# A lower bound from sets of anticommuting Pauli strings: 4 electrons in 3 orbitals of the nitronium ion with its N–O3 bond stretched to 1.25 Å

The nitronium ion (NO₂⁺, SMILES O=[N+]=O, with its heavy atoms numbered from the left), with its N–O3 bond stretched from 1.09 to 1.25 Å. Bond lengths in Å: O1–N 1.09. We keep 4 electrons in 3 localized RHF/6-31G* orbitals, and freeze the other 18. Filled in the mean field: 1 = π(O1–N), 2 = π(N–O3). Empty: 3 = π*(O1–N–O3). Only the repulsion integrals that round to at least 20 millihartree in size are kept, and the mean field of the others is included in h.

H = Σ h_pq E_pq + ½ Σ (pq|rs) (E_pq E_rs − δ_qr E_ps), where E_pq = a†_p↑ a_q↑ + a†_p↓ a_q↓. It is defined by these rounded integrals, in units of 10 millihartree, with h_pq = h_qp and (pq|rs) = (qp|rs) = (rs|pq). Any others are zero.
h11 = −240, h22 = −225, h33 = −199, h12 = −11, h13 = 7, h23 = 5
(11|11) = 67, (11|22) = 32, (11|33) = 55, (22|22) = 67, (22|33) = 46, (33|33) = 57
(12|12) = 2, (13|13) = 15, (23|23) = 12
(11|13) = 8, (11|23) = −11, (22|13) = −9, (22|23) = 13, (33|12) = 2, (33|13) = −4, (33|23) = −6
(12|13) = −5, (12|23) = −2

Proved bounds are rounded outwards, and the gaps between them come from the printed numbers. Means, estimates and other approximate numbers below are rounded one at a time, so a list of them can miss its exact total in the last digit, and one that shows as zero may just be small. The bounds and gains that are used to compare choices come from unrounded coefficients, so a proof with rounded ones can differ from them. Choices that are combined are tuned again together, so their gains do not simply add.

The aim is to bound the lowest energy E with two up and two down electrons from below, mainly by using which terms of H anticommute.

## Pauli strings

Give each spin orbital a qubit, and write a string as its 3 up qubits, a dot and its 3 down qubits. The Jordan–Wigner mapping turns an occupation into (1 − Z)/2, and a hop a†_p a_q + a†_q a_p into (XZ…ZX + YZ…ZY)/2, running from p to q. With fixed numbers of up and down electrons, exchanging X and Y in a half that has an even number of each, as all of ours do, leaves a string's mean unchanged, and so does exchanging the two halves, in a ground state that is even or odd under reversing all spins. So we may add up the coefficients of such equivalent strings, and later use whichever of them is convenient. Then E is the mean, in that ground state, of
−497.75 + 128 ZII·III + 120.5 IZI·III + 83 IIZ·III + 15 ZZI·III + 20 ZIZ·III + 16.75 ZII·ZII + 16 ZII·IZI + 27.5 ZII·IIZ + 17 IZZ·III + 16.75 IZI·IZI + 23 IZI·IIZ + 14.25 IIZ·IIZ − 18 XXI·III − 2 XXZ·III − 2 XXI·IIZ + 7 XIX·III + 2 XZX·III − 8 XZX·ZII + 9 XZX·IZI + 4 XZX·IIZ + 6 ZXX·III + 11 IXX·ZII − 13 IXX·IZI + 6 IXX·IIZ + 2 XXI·XXI − 10 XXI·XZX − 4 XXI·IXX + 15 XZX·XZX + 12 IXX·IXX

Each string P has P² = 1, so 1 ± P = (1 ± P)²/2 is a square. Bounding every string by itself gives E ≥ −497.75 − 628.75 = −1126.5.

## A trial state

H is small enough to diagonalize numerically, so we use the ground state and its energy to choose a short trial state, allowing up to nine configurations and 36 determinants in all. For an upper bound, mix these configurations, where |2↑↓⟩ means a†_1↑ a†_1↓ a†_2↑ a†_3↓ acting on the vacuum, and so on:
φ1 = |220⟩
φ2 = |022⟩
φ3 = |202⟩
φ4 = |2↑↓⟩ − |2↓↑⟩
The determinant |220⟩ has the energy −2·240 − 2·225 + 67 + 67 + 4·32 − 2·2 = −672. By the Slater–Condon rules, the lower triangle of ⟨φi|H + 672|φj⟩ is
φ1: 0
φ2: 15, 108
φ3: 12, 2, 108
φ4: 2, 10, −36, 100
Take ψ = 50 φ1 − 6 φ2 − 6 φ3 − 2 φ4. Then ⟨ψ|H + 672|ψ⟩ = −8904 and ⟨ψ|ψ⟩ = 2580, so E ≤ −672 − 8904/2580 ≤ −675.45.

## Using the numbers of electrons

A term c P wastes |c| + c ⟨P⟩, which we work out, like the later slacks and sums of squares, from unrounded means. In ψ, the strings with only Z waste about 326.6, and the others waste 124.4. But the numbers of electrons are fixed, so
M↑ = 1 + ZII·III + IZI·III + IIZ·III
is zero. So we can add ½ (M B + B M) for any B, which is the product M B without the pairs of strings that anticommute. Each string in B adds its coefficient to all its products with a single Z, so it can reduce several of them at once. We can also subtract a product (1 ± P)(1 ± P′) of commuting strings, which is a square, and wastes little if one factor nearly vanishes in ψ. We let B have a constant, each single Z and each hop with a nonzero (pq|rr), and allow every product in which P and P′ are single Z, or are ZZ that share a Z. We expect good multiples to cancel the strings whose signs are wrong for ψ, and to leave large ones with the right sign, as the next step will need those. To find the multiples, we don't use ψ, but look ahead, and tune them for a high bound together with sets of anticommuting strings of any size, with a small penalty on the products. We keep those multiples throughout, though others may suit single strings or pairs better. With multiples that were tuned numerically, together with anticommuting sets, adding
M↑ (−80.5 − 2.5 ZII·III − 12.5 IZI·III − 4.5 IIZ·III − 16.75 III·ZII − 16.75 III·IZI − 6.25 III·IIZ + 2 XXI·III + 0.25 IXX·III − 4 III·XZX − 0.25 III·IXX)
and subtracting
4(1 − IIZ·III)(1 − III·IIZ) + 4.5(1 + ZIZ·III)(1 + ZII·IIZ)
leaves the constant −606.25 and these strings.

| string | coefficient | mean in ψ |
| --- | --- | --- |
| ZII·III | 28.25 | −0.97 |
| IZI·III | 10.75 | −0.97 |
| IIZ·III | −0.25 | 0.94 |
| ZIZ·III | 8.5 | −0.97 |
| ZII·IZI | −17.5 | 0.94 |
| IIZ·IIZ | −0.5 | 0.99 |
| XXI·III | −16 | 0.00 |
| XXI·IIZ | −2 | 0.00 |
| XIX·III | 7 | 0.00 |
| XZX·III | −2 | 0.00 |
| XZX·ZII | −12 | 0.00 |
| XZX·IZI | 5 | 0.00 |
| ZXX·III | 6.25 | 0.07 |
| IXX·ZII | 10.75 | 0.07 |
| IXX·IZI | −13.25 | 0.09 |
| IXX·IIZ | 5.75 | −0.09 |
| XXI·XXI | 2 | 0.03 |
| XXI·XZX | −10 | −0.01 |
| XXI·IXX | −4 | 0.00 |
| XZX·XZX | 15 | −0.23 |
| IXX·IXX | 12 | −0.23 |

The products waste about 0.7. Now the strings with only Z waste about 2.4 and the others 116.4, and bounding each by itself gives E ≥ −606.25 − 188.75 = −795.

## Pairs of anticommuting strings

Two strings anticommute when the number of places at which they have different letters, neither of them I, is odd. If all the strings in A = Σ c P anticommute with each other, their cross terms cancel and A² = Σ c². So for any r ≥ √(Σ c²), r + A ≥ (r + A)²/2r ≥ 0, and the whole set costs r in place of Σ |c|. We take r to be that root, rounded up. A small term x that joins a large term z then adds only about x²/2z. So we expect a string whose mean is small to do best with a partner that is large and already has the right sign. A large string can be divided among several sets, and it is best divided in proportion to the sizes of its partners.

Searching numerically through the 160 inequivalent pairs for the best bound, and then dropping any that add little, gives these.

| set | r | slack in ψ |
| --- | --- | --- |
| 8.9 ZII·III − 8.8 XXI·III | 12.52 | 3.87 |
| −1.5 ZII·IZI − 2 XXI·IIZ | 2.5 | 1.09 |
| 7.1 ZII·III + 7 YIY·III | 9.98 | 3.08 |
| −1.5 ZII·IZI − 2 XZX·III | 2.5 | 1.09 |
| 12.25 ZII·III − 12 XZX·ZII | 17.15 | 5.24 |
| −3.6 ZII·IZI + 5 XZX·IZI | 6.17 | 2.78 |
| 9.15 IZI·III + 9.15 IYY·ZII | 12.95 | 4.71 |
| 1.6 IZI·III − 1.6 IYY·IZI | 2.27 | 0.58 |
| −1.6 IYY·IZI + 1.6 ZII·IXX | 2.27 | 2.24 |
| 6.25 ZXX·III + 5.75 IIZ·IXX | 8.5 | 8.43 |
| −10.05 IYY·IZI − 10 XXI·XZX | 14.18 | 13.40 |
| −10.9 ZII·IZI + 15 XZX·YZY | 18.55 | 4.80 |
| −3.9 XXI·III − 4 IYY·XXI | 5.59 | 5.59 |
| 8.5 ZIZ·III + 8.6 IYY·IYY | 12.1 | 1.89 |
| −3.3 XXI·III + 3.4 IYY·IYY | 4.74 | 3.96 |

That leaves, outside any set,
−0.25 IIZ·III − 0.5 IIZ·IIZ + 2 XXI·XXI
whose sizes add up to 2.75, with a slack of about 2.07 in ψ.
Hence E ≥ −606.25 − 12.52 − 2.5 − 9.98 − 2.5 − 17.15 − 6.17 − 12.95 − 2.27 − 2.27 − 8.5 − 14.18 − 18.55 − 5.59 − 12.1 − 4.74 − 2.75 = −740.97.

## Larger sets

The same square shows that the means of anticommuting strings obey the uncertainty relation Σ ⟨P⟩² ≤ 1. The bound above, with its best shares, would be reached if each string had the mean −c/r of its set, or ±1 outside any set. A larger set can help only if those means break the relation. Repeat the numerical search, with sets of any size. Its result includes nine larger sets. The table has the three with the largest r, and for comparison four random sets, cut to their three largest strings. The last column is what each would add alone to the pairs' bound (computed, not proved).

| source | strings | means that reach the bound | their sum of squares | the same sum in ψ | gain |
| --- | --- | --- | --- | --- | --- |
| the search | ZII·III, XXI·III, XZX·ZII, XZX·XXI, XZX·XZX | −0.71, 0.70, 0.70, 0.71, −0.81 | 2.64 | 1.00 | 16.7 |
| the search | IZI·III, XXI·III, IYY·IZI, IYY·XXI, IYY·IYY | −0.71, 0.70, 0.71, 0.71, −0.71 | 2.51 | 1.00 | 6.9 |
| the search | ZII·IZI, XXI·III, YIY·III, ZII·IXX | 0.59, 0.70, −0.70, −0.71 | 1.83 | 0.89 | 3.4 |
| random | IZI·III, XXI·III, IYY·ZII | −0.71, 0.70, −0.71 | 1.49 | 0.94 | 3.4 |
| random | XIX·III, ZII·XZX, IYY·IXX | −0.70, 0.70, −0.71 | 1.49 | 0.05 | 1.6 |
| random | XZX·ZII, YZY·XXI, IXX·IYY | 0.70, 0.71, −0.71 | 1.50 | 0.05 | 2.7 |
| random | IZI·IXX, YZY·YYI, IYY·IYY | 0.71, 0.71, −0.71 | 1.51 | 0.06 | 3.1 |

In full, that search gives these sets.

| set | r | slack in ψ |
| --- | --- | --- |
| 6.2 ZIZ·III − 1.9 XXI·III + 6.25 ZXX·III | 9.01 | 3.43 |
| −7.1 ZII·IZI − 2.8 XXI·III + 7 YIY·III + 8.35 ZII·IXX | 13.31 | 7.20 |
| 17.35 ZII·III − 4.5 XXI·III − 6.6 XZX·ZII − 3 XZX·XXI + 8.3 XZX·XZX | 21.05 | 2.28 |
| −2 ZII·IZI − 1.2 XZX·ZII − 0.8 III·XXI + 2.4 ZII·IYY − 0.6 YYI·XZX + 1.5 YZY·XZX | 3.81 | 1.75 |
| 10.9 ZII·III − 4.2 XZX·ZII + 2 YYI·XXI − 2 YYI·XZX − 2 YZY·YYI + 5.2 YZY·YZY | 13.25 | 1.54 |
| −3.2 ZII·IZI − 2 XXI·IIZ − 2 XZX·III + 3.65 IIZ·IXX − 0.9 XXI·XZX + 2.1 IXX·IXX | 6.07 | 2.27 |
| 2.3 ZIZ·III − 0.7 XXI·III + 2.1 IYY·IIZ + 1.2 IYY·IXX | 3.42 | 0.73 |
| −5.2 ZII·IZI + 5 XZX·IZI − 2.1 III·XXI − 5.2 IZI·IYY − 1.5 XXI·XZX + 3.4 IYY·IYY | 9.87 | 3.76 |
| 10.75 IZI·III − 3.2 XXI·III − 8.05 IYY·IZI − 4 IYY·XXI + 5.3 IYY·IYY | 15.32 | 2.99 |

That leaves, outside any set,
−0.25 IIZ·III − 0.5 IIZ·IIZ
whose sizes add up to 0.75, with a slack of about 0.02 in ψ.
Hence E ≥ −606.25 − 9.01 − 13.31 − 21.05 − 3.81 − 13.25 − 6.07 − 3.42 − 9.87 − 15.32 − 0.75 = −702.11.

## Result

So −702.11 ≤ E ≤ −675.45 is proved for this Hamiltonian. The window is 26.66 wide (about 267 millihartree). Diagonalizing in floating point gives E ≈ −675.57, which isn't part of the proof.

# The same method for 4 electrons in 3 orbitals of the nitronium ion with its N–O3 bond stretched to 1.40 Å

The nitronium ion (NO₂⁺, SMILES O=[N+]=O, with its heavy atoms numbered from the left), with its N–O3 bond stretched from 1.09 to 1.40 Å. Bond lengths in Å: O1–N 1.09. We keep 4 electrons in 3 localized RHF/6-31G* orbitals, and freeze the other 18. Filled in the mean field: 1 = π(O1–N), 2 = p(O3). Empty: 3 = π*(O1–N–O3). Only the repulsion integrals that round to at least 20 millihartree in size are kept, and the mean field of the others is included in h.

H = Σ h_pq E_pq + ½ Σ (pq|rs) (E_pq E_rs − δ_qr E_ps), where E_pq = a†_p↑ a_q↑ + a†_p↓ a_q↓. It is defined by these rounded integrals, in units of 10 millihartree, with h_pq = h_qp and (pq|rs) = (qp|rs) = (rs|pq). Any others are zero.
h11 = −236, h22 = −215, h33 = −195, h12 = −8, h13 = 6, h23 = 2
(11|11) = 66, (11|22) = 28, (11|33) = 57, (22|22) = 70, (22|33) = 40, (33|33) = 59
(12|12) = 2, (13|13) = 17, (23|23) = 9
(11|13) = 7, (11|23) = −10, (22|13) = −7, (22|23) = 13, (33|12) = 2, (33|13) = −3, (33|23) = −7
(12|13) = −5

The aim is to bound the lowest energy E with two up and two down electrons from below, mainly by using which terms of H anticommute.

## Pauli strings

Give each spin orbital a qubit, and write a string as its 3 up qubits, a dot and its 3 down qubits. With fixed numbers of up and down electrons, exchanging X and Y in a half that has an even number of each, as all of ours do, leaves a string's mean unchanged, and so does exchanging the two halves, in a ground state that is even or odd under reversing all spins. So we may add up the coefficients of such equivalent strings, and later use whichever of them is convenient. Then E is the mean, in that ground state, of
−486.25 + 127.5 ZII·III + 117.5 IZI·III + 81.5 IIZ·III + 13 ZZI·III + 20 ZIZ·III + 16.5 ZII·ZII + 14 ZII·IZI + 28.5 ZII·IIZ + 15.5 IZZ·III + 17.5 IZI·IZI + 20 IZI·IIZ + 14.75 IIZ·IIZ − 12 XXI·III − 2 XXZ·III − 2 XXI·IIZ + 7 XIX·III + 2 XZX·III − 7 XZX·ZII + 7 XZX·IZI + 3 XZX·IIZ − 5 IXX·III + 5 ZXX·III + 10 IXX·ZII − 13 IXX·IZI + 7 IXX·IIZ + 2 XXI·XXI − 10 XXI·XZX + 17 XZX·XZX + 9 IXX·IXX

Bounding every string by itself gives E ≥ −486.25 − 606.25 = −1092.5.

## A trial state

H is small enough to diagonalize numerically, so we use the ground state and its energy to choose a short trial state, allowing up to nine configurations and 36 determinants in all. For an upper bound, mix these configurations, where |220⟩ means a†_1↑ a†_1↓ a†_2↑ a†_2↓ acting on the vacuum, and so on:
φ1 = |220⟩
φ2 = |022⟩
φ3 = |202⟩
The determinant |220⟩ has the energy −2·236 − 2·215 + 66 + 70 + 4·28 − 2·2 = −658. By the Slater–Condon rules, the lower triangle of ⟨φi|H + 658|φj⟩ is
φ1: 0
φ2: 17, 109
φ3: 9, 2, 115
Take ψ = 50 φ1 − 8 φ2 − 4 φ3. Then ⟨ψ|H + 658|ψ⟩ = −8256 and ⟨ψ|ψ⟩ = 2580, so E ≤ −658 − 8256/2580 ≤ −661.20.

## Using the numbers of electrons

A term c P wastes |c| + c ⟨P⟩, which we work out, like the later slacks and sums of squares, from unrounded means. In ψ, the strings with only Z waste about 317.9, and the others waste 113.4. But the numbers of electrons are fixed, so
M↑ = 1 + ZII·III + IZI·III + IIZ·III
is zero. So we can add ½ (M B + B M) for any B, which is the product M B without the pairs of strings that anticommute. With multiples that were tuned numerically, together with anticommuting sets, adding
M↑ (−88.25 − 5.5 ZII·III − 7.5 IZI·III − IIZ·III − 16.5 III·ZII − 17.5 III·IZI + 2 XXI·III − 2.25 IXX·III − 3 III·XZX + 7.25 III·IXX)
and subtracting
2.5(1 + IZI·III)(1 − III·IIZ) + 2.75(1 − IIZ·III)(1 − III·IIZ) + 12(1 + ZIZ·III)(1 + ZII·IIZ)
leaves the constant −605.75 and these strings.

| string | coefficient | mean in ψ |
| --- | --- | --- |
| ZII·III | 17.25 | −0.95 |
| IZI·III | 1.75 | −0.99 |
| IIZ·III | 0.25 | 0.94 |
| ZIZ·III | 1.5 | −0.99 |
| ZII·IZI | −20 | 0.94 |
| IZZ·III | 7 | −0.95 |
| IZI·IIZ | 5 | −0.95 |
| XXI·III | −10 | 0.00 |
| XXI·IIZ | −2 | 0.00 |
| XIX·III | 7 | 0.00 |
| XZX·III | −1 | 0.00 |
| XZX·ZII | −10 | 0.00 |
| XZX·IZI | 4 | 0.00 |
| ZXX·III | 2.75 | 0.00 |
| IXX·ZII | 17.25 | 0.00 |
| IXX·IZI | −5.75 | 0.00 |
| IXX·IIZ | 14.25 | 0.00 |
| XXI·XXI | 2 | 0.02 |
| XXI·XZX | −10 | 0.00 |
| XZX·XZX | 17 | −0.31 |
| IXX·IXX | 9 | −0.16 |

The products waste about 0.7. Now the strings with only Z waste about 3.2 and the others 105.4, and bounding each by itself gives E ≥ −605.75 − 164.75 = −770.5.

## Pairs of anticommuting strings

Searching numerically through the 151 inequivalent pairs for the best bound, and then dropping any that add little, gives these.

| set | r | slack in ψ |
| --- | --- | --- |
| 5.1 ZII·III − 5.1 XXI·III | 7.22 | 2.37 |
| −1.7 ZII·IZI − 2 XXI·IIZ | 2.63 | 1.04 |
| 7.05 ZII·III + 7 YIY·III | 9.94 | 3.24 |
| 5.1 ZII·III − 5.1 XZX·ZII | 7.22 | 2.37 |
| −4.9 XXI·III − 4.9 XZX·ZII | 6.93 | 6.93 |
| −3.4 ZII·IZI + 4 XZX·IZI | 5.25 | 2.06 |
| 12.65 IYY·IIZ + 12.65 ZII·IXX | 17.89 | 17.89 |
| 5 IZI·IIZ − 3.75 IZI·IXX | 6.25 | 1.50 |
| 2.75 ZXX·III − 2 IZI·IXX | 3.41 | 3.41 |
| 1.75 IZI·III − 1.8 XXI·XZX | 2.52 | 0.79 |
| 4.6 IYY·ZII − 4.6 YYI·XZX | 6.51 | 6.51 |
| 1.6 IYY·IIZ − 1.6 YYI·XZX | 2.27 | 2.27 |
| 2 YYI·XXI − 2 YYI·XZX | 2.83 | 2.88 |
| 7 IZZ·III + 8.3 XZX·XZX | 10.86 | 1.63 |
| −7.3 ZII·IZI + 8.7 XZX·YZY | 11.36 | 1.82 |
| −7.6 ZII·IZI + 9 IYY·IXX | 11.78 | 3.26 |

That leaves, outside any set,
0.25 IIZ·III + 1.5 ZIZ·III − XZX·III
whose sizes add up to 2.75, with a slack of about 1.50 in ψ.
Hence E ≥ −605.75 − 7.22 − 2.63 − 9.94 − 7.22 − 6.93 − 5.25 − 17.89 − 6.25 − 3.41 − 2.52 − 6.51 − 2.27 − 2.83 − 10.86 − 11.36 − 11.78 − 2.75 = −723.37.

## Larger sets

Repeat the numerical search, with sets of any size. Its result includes nine larger sets. The table has the three with the largest r, and for comparison four random sets, cut to their three largest strings. The last column is what each would add alone to the pairs' bound (computed, not proved).

| source | strings | means that reach the bound | their sum of squares | the same sum in ψ | gain |
| --- | --- | --- | --- | --- | --- |
| the search | ZII·III, XZX·ZII, YYI·XXI, YYI·XZX, YZY·YYI, YZY·YZY | −0.71, 0.71, −0.71, 0.71, 0.71, −0.76 | 3.08 | 1.00 | 9.2 |
| the search | ZII·IZI, XZX·ZII, III·XXI, ZII·IYY, YYI·XZX, YZY·XZX | 0.64, 0.71, 0.71, −0.71, 0.71, −0.76 | 3.00 | 0.98 | 15.3 |
| the search | ZII·IZI, XXI·IIZ, YIY·III, IIZ·IXX, XXI·XZX, IXX·IXX | 0.64, 0.76, −0.71, −0.71, 0.71, −0.76 | 3.08 | 0.90 | 10.3 |
| random | ZII·IZI, IIZ·IXX, YZY·YZY | 0.64, −0.71, −0.76 | 1.50 | 0.98 | 3.3 |
| random | XXI·III, ZII·IXX, XZX·XXI | 0.71, −0.71, 0.71 | 1.50 | 0.00 | 2.7 |
| random | XZX·IZI, IZI·IXX, XZX·YYI | −0.76, 0.60, 0.71 | 1.44 | 0.00 | 0.9 |
| random | ZXX·III, IIZ·IXX, XXI·XZX | −0.80, −0.71, 0.71 | 1.65 | 0.00 | 1.2 |

In full, that search gives these sets.

| set | r | slack in ψ |
| --- | --- | --- |
| 3.3 ZII·III − 0.7 XXI·III + 1.6 YIY·III | 3.74 | 0.60 |
| 1.3 IZI·IIZ − 0.8 XXI·III + 2.75 ZXX·III + 1.6 IZI·XZX − 2.2 IZI·IXX | 4.16 | 2.92 |
| 7 IZZ·III − 1.6 XXI·III − 1.6 XZX·ZII − 1.1 XZX·XXI + 2.7 XZX·XZX | 7.92 | 0.43 |
| 3.7 IZI·IIZ − 2.3 XXI·III + 6.2 IYY·IIZ − 2.4 ZII·XZX + 7.9 ZII·IXX + 4.1 XZX·YZY | 11.94 | 7.15 |
| −8.4 ZII·IZI − 2.9 XZX·ZII − 2.8 III·XXI + 9.35 ZII·IYY − 1.9 YYI·XZX + 4.9 YZY·XZX | 14.21 | 4.81 |
| 13.95 ZII·III − 3.1 XZX·ZII + 2 YYI·XXI − 2.1 YYI·XZX − 2.2 YZY·YYI + 5.3 YZY·YZY | 15.68 | 0.83 |
| −7.7 ZII·IZI − 2 XXI·IIZ + 5.4 YIY·III + 6.75 IIZ·IXX − 1.8 XXI·XZX + 5.3 IXX·IXX | 13.02 | 4.98 |
| 1.75 IZI·III − 0.5 XXI·III + 1.3 IYY·IIZ + IYY·IXX | 2.45 | 0.57 |
| −3.9 ZII·IZI + 2.4 XZX·IZI − 1.3 III·XXI − 3.55 IZI·IYY − 0.9 XXI·XZX + 2.7 IYY·IYY | 6.59 | 2.51 |

That leaves, outside any set,
0.25 IIZ·III + 1.5 ZIZ·III − XZX·III
whose sizes add up to 2.75, with a slack of about 1.50 in ψ.
Hence E ≥ −605.75 − 3.74 − 4.16 − 7.92 − 11.94 − 14.21 − 15.68 − 13.02 − 2.45 − 6.59 − 2.75 = −688.21.

## Result

So −688.21 ≤ E ≤ −661.20 is proved for this Hamiltonian. The window is 27.01 wide (about 270 millihartree). Diagonalizing in floating point gives E ≈ −661.28, which isn't part of the proof.

# The same method for one N–O π bond and one lone pair of the nitronium ion with its N–O3 bond stretched to 2.30 Å

The nitronium ion (NO₂⁺, SMILES O=[N+]=O, with its heavy atoms numbered from the left), with its N–O3 bond stretched from 1.09 to 2.30 Å. Bond lengths in Å: O1–N 1.09. We keep 4 electrons in 3 localized RHF/6-31G* orbitals, and freeze the other 18. Filled in the mean field: 1 = π(O1–N), 2 = p(O3). Empty: 3 = π*(O1–N). Only the repulsion integrals that round to at least 20 millihartree in size are kept, and the mean field of the others is included in h.

H = Σ h_pq E_pq + ½ Σ (pq|rs) (E_pq E_rs − δ_qr E_ps), where E_pq = a†_p↑ a_q↑ + a†_p↓ a_q↓. It is defined by these rounded integrals, in units of 10 millihartree, with h_pq = h_qp and (pq|rs) = (qp|rs) = (rs|pq). Any others are zero.
h11 = −215, h22 = −192, h33 = −171, h12 = −1, h13 = −1
(11|11) = 66, (11|22) = 18, (11|33) = 60, (22|22) = 80, (22|33) = 20, (33|33) = 64
(13|13) = 18
(11|13) = 7, (11|23) = −2, (22|13) = −3, (22|23) = 4, (33|13) = −3, (33|23) = −2

The aim is to bound the lowest energy E with two up and two down electrons from below, mainly by using which terms of H anticommute.

## Pauli strings

Give each spin orbital a qubit, and write a string as its 3 up qubits, a dot and its 3 down qubits. With fixed numbers of up and down electrons, exchanging X and Y in a half that has an even number of each, as all of ours do, leaves a string's mean unchanged, and so does exchanging the two halves, in a ground state that is even or odd under reversing all spins. So we may add up the coefficients of such equivalent strings, and later use whichever of them is convenient. Then E is the mean, in that ground state, of
−436.5 + 113 ZII·III + 114 IZI·III + 68 IIZ·III + 9 ZZI·III + 21 ZIZ·III + 16.5 ZII·ZII + 9 ZII·IZI + 30 ZII·IIZ + 10 IZZ·III + 20 IZI·IZI + 10 IZI·IIZ + 16 IIZ·IIZ − 2 XXI·III + 3 XIX·III − 4 XZX·III − 7 XZX·ZII + 3 XZX·IZI + 3 XZX·IIZ − 2 IXX·III + 2 ZXX·III + 2 IXX·ZII − 4 IXX·IZI + 2 IXX·IIZ + 18 XZX·XZX

Bounding every string by itself gives E ≥ −436.5 − 488.5 = −925.

## A trial state

H is small enough to diagonalize numerically, so we use the ground state and its energy to choose a short trial state, allowing up to nine configurations and 36 determinants in all. For an upper bound, mix these configurations, where |220⟩ means a†_1↑ a†_1↓ a†_2↑ a†_2↓ acting on the vacuum, and so on:
φ1 = |220⟩
φ2 = |022⟩
The determinant |220⟩ has the energy −2·215 − 2·192 + 66 + 80 + 4·18 = −596. By the Slater–Condon rules, the lower triangle of ⟨φi|H + 596|φj⟩ is
φ1: 0
φ2: 18, 94
Take ψ = 10 φ1 − 2 φ2. Then ⟨ψ|H + 596|ψ⟩ = −344 and ⟨ψ|ψ⟩ = 104, so E ≤ −596 − 344/104 ≤ −599.30.

## Using the numbers of electrons

A term c P wastes |c| + c ⟨P⟩, which we work out, like the later slacks and sums of squares, from unrounded means. In ψ, the strings with only Z waste about 280.6, and the others waste 45.1. But the numbers of electrons are fixed, so
M↑ = 1 + ZII·III + IZI·III + IIZ·III
is zero. So we can add ½ (M B + B M) for any B, which is the product M B without the pairs of strings that anticommute. With multiples that were tuned numerically, together with anticommuting sets, adding
M↑ (−78.25 − 5.25 ZII·III − 5.75 IZI·III − 2.25 IIZ·III − 16.5 III·ZII − 10.5 III·IZI + 0.25 III·XZX)
and subtracting
9.5(1 + IZI·III)(1 + III·IZI) + 0.5(1 + IZI·III)(1 − III·IIZ) + 2.5(1 − IIZ·III)(1 − III·IIZ) + 13.5(1 + ZIZ·III)(1 + ZII·IIZ)
leaves the constant −554 and these strings.

| string | coefficient | mean in ψ |
| --- | --- | --- |
| ZII·III | 13 | −0.92 |
| IIZ·III | −7 | 0.92 |
| ZZI·III | −2 | 0.92 |
| ZII·IZI | −18 | 0.92 |
| IZZ·III | 2 | −0.92 |
| XXI·III | −2 | 0.00 |
| XIX·III | 3 | 0.00 |
| XZX·III | −3.75 | 0.00 |
| XZX·ZII | −6.75 | 0.00 |
| XZX·IZI | 3.25 | 0.00 |
| XZX·IIZ | 3.25 | 0.00 |
| IXX·III | −2 | 0.00 |
| ZXX·III | 2 | 0.00 |
| IXX·ZII | 2 | 0.00 |
| IXX·IZI | −4 | 0.00 |
| IXX·IIZ | 2 | 0.00 |
| XZX·XZX | 18 | −0.38 |

The products waste about 0.4. Now the strings with only Z waste about 3.2 and the others 45.1, and bounding each by itself gives E ≥ −554 − 94 = −648.

## Pairs of anticommuting strings

Searching numerically through the 103 inequivalent pairs for the best bound, and then dropping any that add little, gives these.

| set | r | slack in ψ |
| --- | --- | --- |
| 2.3 ZII·III + 3 YIY·III | 3.79 | 1.67 |
| 2.9 ZII·III − 3.75 XZX·III | 4.75 | 2.07 |
| 5.3 ZII·III − 6.75 XZX·ZII | 8.59 | 3.70 |
| 2.5 ZII·III + 3.25 XZX·IZI | 4.11 | 1.80 |
| 2 IZZ·III + 1.6 XZX·IIZ | 2.57 | 0.72 |
| −2 XXI·III + 1.65 XZX·IIZ | 2.6 | 2.60 |
| −2.4 ZII·IZI + 2 ZII·IXX | 3.13 | 0.91 |
| −4.8 ZII·IZI − 4 IZI·IXX | 6.25 | 1.82 |
| −2 IYY·III + 2 IIZ·IXX | 2.83 | 2.83 |
| −7 IIZ·III + 5.8 XZX·XZX | 9.1 | 0.41 |
| −2 ZZI·III + 1.7 XZX·XZX | 2.63 | 0.13 |
| 2 ZYY·III + 1.7 XZX·XZX | 2.63 | 1.98 |
| −10.8 ZII·IZI + 8.8 XZX·YZY | 13.94 | 0.59 |

Hence E ≥ −554 − 3.79 − 4.75 − 8.59 − 4.11 − 2.57 − 2.6 − 3.13 − 6.25 − 2.83 − 9.1 − 2.63 − 2.63 − 13.94 = −620.92.

## Larger sets

Repeat the numerical search, with sets of any size. Its result includes eight larger sets. The table has the three with the largest r, and for comparison four random sets, cut to their three largest strings. The last column is what each would add alone to the pairs' bound (computed, not proved).

| source | strings | means that reach the bound | their sum of squares | the same sum in ψ | gain |
| --- | --- | --- | --- | --- | --- |
| the search | ZII·III, XXI·III, XZX·ZII, XZX·XZX | −0.61, 0.78, 0.79, −0.64 | 2.01 | 1.00 | 2.8 |
| the search | ZII·IZI, XXI·III, XZX·IIZ, IZI·IXX, XZX·XZX | 0.77, 0.78, −0.63, 0.64, −0.64 | 2.41 | 1.00 | 4.8 |
| the search | ZII·IZI, XXI·III, YIY·III, ZII·IXX | 0.77, 0.78, −0.79, −0.64 | 2.23 | 0.85 | 2.2 |
| random | ZII·III, XXI·III, YIY·III | −0.61, 0.78, −0.79 | 1.60 | 0.85 | 0.9 |
| random | IIZ·III, XIX·III, IYY·III | 0.77, −0.79, 0.71 | 1.72 | 0.85 | 0.8 |
| random | IIZ·III, XZX·III, IXX·III | 0.77, 0.79, 0.71 | 1.72 | 0.85 | 0.9 |
| random | IIZ·III, XZX·IZI, IXX·ZII | 0.77, −0.79, −0.64 | 1.62 | 0.85 | 1.3 |

In full, that search gives these sets.

| set | r | slack in ψ |
| --- | --- | --- |
| −3.1 IIZ·III + 1.85 XZX·IZI − 2 IXX·III | 4.13 | 1.27 |
| −3.9 IIZ·III − 2.85 XZX·III + 2 ZYY·III | 5.23 | 1.63 |
| −2 ZZI·III + 1.4 XZX·IZI + 2 IXX·IIZ | 3.16 | 1.31 |
| −4.4 ZII·IZI − 0.3 XXI·III + 3 YIY·III + 1.5 ZII·IXX | 5.55 | 1.49 |
| −1.3 ZII·IZI − 0.1 XXI·III − 0.9 XZX·III + 0.5 ZII·IXX | 1.67 | 0.47 |
| 13 ZII·III − 0.8 XXI·III − 5.85 XZX·ZII + 8.6 XZX·XZX | 16.67 | 1.36 |
| 2 IZZ·III − 0.1 XXI·III − 0.9 XZX·ZII + 1.3 XZX·XZX | 2.56 | 0.21 |
| −12.3 ZII·IZI − 0.7 XXI·III + 3.25 XZX·IIZ − 4 IZI·IXX + 8.1 XZX·XZX | 15.62 | 1.15 |

Hence E ≥ −554 − 4.13 − 5.23 − 3.16 − 5.55 − 1.67 − 16.67 − 2.56 − 15.62 = −608.59.

## Result

So −608.59 ≤ E ≤ −599.30 is proved for this Hamiltonian. The window is 9.29 wide (about 93 millihartree). Diagonalizing in floating point gives E ≈ −599.44, which isn't part of the proof.